Building the Kantorovich potential of four electrons on 12 sites of a square lattice

A finite lattice model has four electrons, at most one per site. The sites are A (1,0), B (2,0), C (3,0), D (1,1), E (2,1), F (3,1), G (0,2), H (1,2), J (2,2), K (3,2), L (4,3), M (5,3):

    A B C
    D E F
  G H J K
          L M

The Coulomb pair energy 60/r is rounded to w = 60, 42, 30, 27, 21, 20, 19, 17, 15, 14, 13, 12, 12 at squared distances r² = 1, 2, 4, 5, 8, 9, 10, 13, 17, 18, 20, 25, 26. The mean occupations are ρ = A 0.2, B 0.3, C 0.5, D 0.2, E 0.2, F 0.4, G 0.1, H 0.1, J 0.2, K 0.4, L 0.5, M 0.9. A plan is a mixture of configurations (lists of occupied sites) with these means, and V is the least mean repulsion of any plan. No quantum state with these occupations has less.

The pair energies are
   B  C  D  E  F  G  H  J  K  L  M
A 60 30 60 42 27 27 30 27 21 14 12
B    60 42 60 42 21 27 30 27 17 14
C       27 42 60 17 21 27 30 19 17
D          60 30 42 60 42 27 17 13
E             60 27 42 60 42 21 17
F                19 27 42 60 27 21
G                   60 30 20 15 12
H                      60 30 19 15
J                         60 27 19
K                            42 27
L                               60

Given any potential u on the sites, call a configuration's repulsion minus its sum of u its net energy. If c is the lowest of the 495 net energies, averaging gives V ≥ c + Σ u_i ρ_i. Start from the Hartree potential Σ_{j≠i} w_ij ρ_j, rounded: u = A 102, B 122, C 108, D 112, E 145, F 135, G 80, H 109, J 129, K 127, L 115, M 77. The lowest is BFHL, with c = 159 − 122 − 135 − 109 − 115 = −322, so V ≥ −322 + 438.7 = 116.7.

If every lowest configuration has at most k electrons in a set S, but ρ(S) > k, raising u on S by δ gains δ(ρ(S) − k), until a fuller configuration ties. Each step scans many sets for an S with a large gain. It lists the configurations that are lowest, then one that ties with them soonest and its present net energy.
1. S = M has ρ = 0.9 but gets none from BFHL. BFHM has 1 there, at 146 − 122 − 135 − 109 − 77 = −297, so δ = 25. Now u = (102, 122, 108, 112, 145, 135, 80, 109, 129, 127, 115, 102), c = −322, V ≥ 139.2.
2. S = CFKLM has ρ = 2.7 but gets 2 from BFHL, BFHM. CDKM has 3 there, at 141 − 108 − 112 − 127 − 102 = −308, so δ = 14. Now u = (102, 122, 122, 112, 145, 149, 80, 109, 129, 141, 129, 116), c = −350, V ≥ 149.
3. S = GLM has ρ = 1.5 but gets 1 from BFHL, BFHM, CDKM. BFGL has 2 there, at 141 − 122 − 149 − 80 − 129 = −339, so δ = 11. Now u = (102, 122, 122, 112, 145, 149, 91, 109, 129, 141, 140, 127), c = −361, V ≥ 154.5.
4. S = ABCLM has ρ = 2.4 but gets 2 from BFGL, BFHL, BFHM, CDKM. CELM has 3 there, at 176 − 122 − 145 − 140 − 127 = −358, so δ = 3. Now u = (105, 125, 125, 112, 145, 149, 91, 109, 129, 141, 143, 130), c = −367, V ≥ 155.7.
5. S = JKL has ρ = 1.1 but gets at most 1 from BFGL, BFHL, BFHM, CDKM, CELM. AFJL has 2 there, at 164 − 105 − 149 − 129 − 143 = −362, so δ = 5. Now u = (105, 125, 125, 112, 145, 149, 91, 109, 134, 146, 148, 130), c = −372, V ≥ 156.2.
6. S = ABM has ρ = 1.4 but gets 1 from AFJL, BFGL, BFHL, CDKM, CELM. AFLM has 2 there, at 161 − 105 − 149 − 148 − 130 = −371, so δ = 1. Now u = (106, 126, 125, 112, 145, 149, 91, 109, 134, 146, 148, 131), c = −373, V ≥ 156.6.
7. S = HJM has ρ = 1.2 but gets at most 1 from AFJL, AFLM, BFGL, BFHL, BFLM, BGKM, CDKM, CELM. AFJM has 2 there, at 148 − 106 − 149 − 134 − 131 = −372, so δ = 1. Now u = (106, 126, 125, 112, 145, 149, 91, 110, 135, 146, 148, 132), c = −374, V ≥ 156.8.
8. S = CFGHJKLM has ρ = 3.1 but gets 3 from AFJL, AFJM, AFLM, BFHL, BFJM, BFLM, BGKM, BHKM, BJLM, CDKM, CELM. CHKM has 4 there, at 140 − 125 − 110 − 146 − 132 = −373, so δ = 1. Now u = (106, 126, 126, 112, 145, 150, 92, 111, 136, 147, 149, 133), c = −377, V ≥ 156.9.

The lowest configurations can now be mixed into ρ, and such a plan attains the bound:
probability | configuration | repulsion | sum of u
0.2 | BFLM | 42 + 17 + 14 + 27 + 21 + 60 = 181 | 558
0.2 | CDKM | 27 + 30 + 17 + 27 + 13 + 27 = 141 | 518
0.2 | CELM | 42 + 19 + 17 + 21 + 17 + 60 = 176 | 553
0.1 | AFJL | 27 + 27 + 14 + 42 + 27 + 27 = 164 | 541
0.1 | AFJM | 27 + 27 + 12 + 42 + 21 + 19 = 148 | 525
0.1 | BGKM | 21 + 27 + 14 + 20 + 12 + 27 = 121 | 498
0.1 | CHKM | 21 + 30 + 17 + 30 + 15 + 27 = 140 | 517
Hence V = 0.2·181 + 0.2·141 + 0.2·176 + 0.1·164 + 0.1·148 + 0.1·121 + 0.1·140 = 156.9, which is 62.42 below the mean field, Σ_{i<j} w_ij ρ_i ρ_j = 219.32. Relative to that 62.42, the gap was 64% initially, 13% after step 2, 1.9% after step 4, 0.48% after step 6 and 0.16% after step 7.